One electron on the bare nuclei of C₃H₅NO₂ (SMILES O=COC1CN1)

The 11 nuclei of C₃H₅NO₂ are fixed by this idealized Z-matrix, in bohr and degrees:
O1
C2 O1 2.3
O3 C2 2.55 O1 127
C4 O3 2.7 C2 116 O1 0
C5 C4 2.85 O3 117 C2 100
N6 C5 2.75 C4 59 O3 105
H7 C2 2.1 O1 124 O3 180
H8 C4 2.05 O3 119 C2 −50
H9 C5 2.05 C4 118 N6 105
H10 C5 2.05 C4 119 N6 −105
H11 N6 1.95 C4 109 C5 105
One nonrelativistic electron in ℝ³ has H = −½Δ − Σ Zᵢ/rᵢ in atomic units. We enclose the deepest levels of this ion, C₃H₅NO₂⁴⁵⁺.

Bounds are rounded outwards (lower ones down, upper ones up). Percentages come from the printed numbers.

Near a nucleus Z, the other 10 attract by Φ + U₁ + U₂ + …, where the multipole Uₗ has the angular mean square (Mₗrˡ)²/(2l+1), so M₁ is the field. Its 1s level should be near e = −Z²/2 − Φ. Distances are shown rounded, but all sums use them unrounded.
O1: Φ = 6/2.3 + 8/4.34 + 6/5.15 + 6/6.76 + 7/7.86 + 1/3.89 + 1/5.12 + 1/7.62 + 1/7.19 + 1/8.53 ≈ 8.235, so e ≈ −40.235. The fields, 1.1 from C2, 0.42 from O3, 0.23 from C4, 0.13 from C5 and 6 more, combine to M₁ = 1.93; M₂ = 0.572 and M₃ = 0.221.
C2: Φ = 8/2.3 + 8/2.55 + 6/4.45 + 6/6.31 + 7/6.90 + 1/2.1 + 1/5.13 + 1/7.72 + 1/6.51 + 1/7.10 ≈ 11.023, so e ≈ −29.023. The fields, 1.5 from O1, 1.2 from O3, 0.30 from C4, 0.23 from H7 and 6 more, combine to M₁ = 1.57; M₂ = 0.821 and M₃ = 0.427.
O3: Φ = 8/4.34 + 6/2.55 + 6/2.7 + 6/4.73 + 7/4.62 + 1/3.79 + 1/4.11 + 1/6.48 + 1/5.11 + 1/4.60 ≈ 10.275, so e ≈ −42.275. The fields, 0.92 from C2, 0.82 from C4, 0.42 from O1, 0.33 from N6 and 6 more, combine to M₁ = 1.46; M₂ = 0.553 and M₃ = 0.232.
C4: Φ = 8/5.15 + 6/4.45 + 8/2.7 + 6/2.85 + 7/2.76 + 1/6.24 + 1/2.05 + 1/4.22 + 1/4.24 + 1/3.86 ≈ 11.885, so e ≈ −29.885. The fields, 1.1 from O3, 0.92 from N6, 0.74 from C5, 0.30 from C2 and 6 more, combine to M₁ = 1.12; M₂ = 0.526 and M₃ = 0.294.
C5: Φ = 8/6.76 + 6/6.31 + 8/4.73 + 6/2.85 + 7/2.75 + 1/8.01 + 1/4.20 + 2×1/2.05 + 1/3.91 ≈ 10.069, so e ≈ −28.069. The fields, 0.93 from N6, 0.74 from C4, 0.36 from O3, 0.24 from H9 and 6 more, combine to M₁ = 1.72; M₂ = 0.376 and M₃ = 0.211.
N6: Φ = 8/7.86 + 6/6.90 + 8/4.62 + 6/2.76 + 6/2.75 + 1/8.40 + 1/4.08 + 2×1/4.09 + 1/1.95 ≈ 9.341, so e ≈ −33.841. The fields, 0.79 from C5, 0.79 from C4, 0.37 from O3, 0.26 from H11 and 6 more, combine to M₁ = 1.92; M₂ = 0.363 and M₃ = 0.170.

Cutting space into disjoint balls and their exterior, with Neumann conditions, lowers every level. For a nucleus alone in a ball of radius d, the slopes of hydrogen's regular s and p solutions at Zd give floors, in units of Z²: O (d = 0.7) has its first two levels above −0.503×64 and −0.181×64; N (d = 0.8) has its first two levels above −0.503×49 and −0.181×49; C (d = 0.9) has its first two levels above −0.504×36 and −0.183×36; H (d = 0.6) has no level under −2.557. In O3's ball the others attract by at most Σ Z/(distance − 0.7) ≈ 8/3.64 + 6/1.85 + 6/2 + 6/4.03 + 7/3.92 + 1/3.09 + 1/3.41 + 1/5.78 + 1/4.41 + 1/3.90, which rounds up to 13.0. The exterior's potential is harmonic, so it is lowest on some ball's surface. For each ball, here are that attraction, the floors under its first two levels, and the floor under the potential on its surface.
ball | others | first | second | surface
O1 | 10.3 | −42.5 | −21.9 | −21.8
C2 | 16.1 | −34.3 | −22.7 | −22.8
O3 | 13.0 | −45.2 | −24.6 | −24.5
C4 | 16.9 | −35.1 | −23.5 | −23.6
C5 | 14.0 | −32.2 | −20.6 | −20.7
N6 | 12.3 | −37.0 | −21.2 | −21.1
H8 (the worst H) | 14.0 | −16.6 | – | −15.7
So at most 6 levels lie under ρ = −24.6, set by O3's second level, and the ground energy is at least −45.2, against −1058 for the united atom.

With that count, Temple's lower bound lies about σ²/(−24.6 − e) under the energy of a trial function with variance σ². A plain 1s has σ² ≈ M₁²/Z² + 9M₂²/2Z⁴ + 45M₃²/Z⁶. The factor 1 + Σ Uₗ(1/(lZ²) + r/((l+1)Z)), over l ≤ L, cancels those multipoles and gains about 9M₁²/4Z⁴ + 15M₂²/2Z⁶ + 525M₃²/8Z⁸.
O1: σ² ≈ 1.93²/64 + 0.572²/910 + 0.221²/5825 ≈ 0.059, and with every remainder bounded it is at most 0.059, costing 0.059/15.6 = 0.0038. Polarizing gains 0.0020 + 9.4×10⁻⁶ + 1.9×10⁻⁷, and leaves σ² ≤ 0.00054, 4.7×10⁻⁵, 3.5×10⁻⁵ for L = 1, 2, 3.
C2: σ² ≈ 1.57²/36 + 0.821²/288 + 0.427²/1037 ≈ 0.071, and with every remainder bounded it is at most 0.073, costing 0.073/4.42 = 0.017. Polarizing gains 0.0043 + 0.00011 + 7.1×10⁻⁶, and leaves σ² ≤ 0.0029, 0.00048, 0.00022 for L = 1, 2, 3.
O3: σ² ≈ 1.46²/64 + 0.553²/910 + 0.232²/5825 ≈ 0.034, and with every remainder bounded it is at most 0.034, costing 0.034/17.7 = 0.0019. Polarizing gains 0.0012 + 8.7×10⁻⁶ + 2.1×10⁻⁷, and leaves σ² ≤ 0.00036, 2.3×10⁻⁵, 1.1×10⁻⁵ for L = 1, 2, 3.
C4: σ² ≈ 1.12²/36 + 0.526²/288 + 0.294²/1037 ≈ 0.036, and with every remainder bounded it is at most 0.037, costing 0.037/5.29 = 0.0070. Polarizing gains 0.0022 + 4.4×10⁻⁵ + 3.4×10⁻⁶, and leaves σ² ≤ 0.0011, 0.00017, 5.3×10⁻⁵ for L = 1, 2, 3.
C5: σ² ≈ 1.72²/36 + 0.376²/288 + 0.211²/1037 ≈ 0.083, and with every remainder bounded it is at most 0.083, costing 0.083/3.47 = 0.024. Polarizing gains 0.0051 + 2.3×10⁻⁵ + 1.7×10⁻⁶, and leaves σ² ≤ 0.0012, 0.00030, 0.00025 for L = 1, 2, 3.
N6: σ² ≈ 1.92²/49 + 0.363²/534 + 0.170²/2614 ≈ 0.075, and with every remainder bounded it is at most 0.076, costing 0.076/9.24 = 0.0082. Polarizing gains 0.0035 + 8.4×10⁻⁶ + 3.3×10⁻⁷, and leaves σ² ≤ 0.00053, 0.00011, 9.6×10⁻⁵ for L = 1, 2, 3.

Lehmann's method treats the 6 functions together: if (H−λ)(H−ρ) is negative on the span of m of them, m levels lie between λ and ρ. Terms between sites are bounded by Cauchy–Schwarz. This and Ritz's upper bounds take 0.8 s of interval arithmetic. The table has each level's enclosure without polarization, its widths before rounding as L grows, and the best enclosure.
level | near | L=0 | widths at L=1, 2, 3 | best | width/Φ
1 | O3 | [−42.2768, −42.2748] | 2×10⁻⁵, 1×10⁻⁶, 5×10⁻⁷ | [−42.2760563, −42.2760557] | 6×10⁻⁶%
2 | O1 | [−40.2384, −40.2345] | 3×10⁻⁵, 3×10⁻⁶, 2×10⁻⁶ | [−40.236642, −40.236640] | 2×10⁻⁵%
3 | N6 | [−33.8495, −33.8412] | 6×10⁻⁵, 1×10⁻⁵, 9×10⁻⁶ | [−33.844732, −33.844722] | 0.0001%
4 | C4 | [−29.8922, −29.8853] | 0.0002, 3×10⁻⁵, 9×10⁻⁶ | [−29.887569, −29.887559] | 8×10⁻⁵%
5 | C2 | [−29.040, −29.022] | 0.0006, 0.0001, 5×10⁻⁵ | [−29.02727, −29.02721] | 0.0005%
6 | C5 | [−28.094, −28.069] | 0.0003, 8×10⁻⁵, 6×10⁻⁵ | [−28.07465, −28.07457] | 0.0008%

The O levels spread over at least 2.03, from O3 up to O1. The C levels spread over at least 1.81, from C4 up to C5. To more digits C5's e is in [−28.0694006, −28.0694005], so level 6 lies between 0.00516 and 0.00525 below it. The balls' −45.2 was 6.9% too low.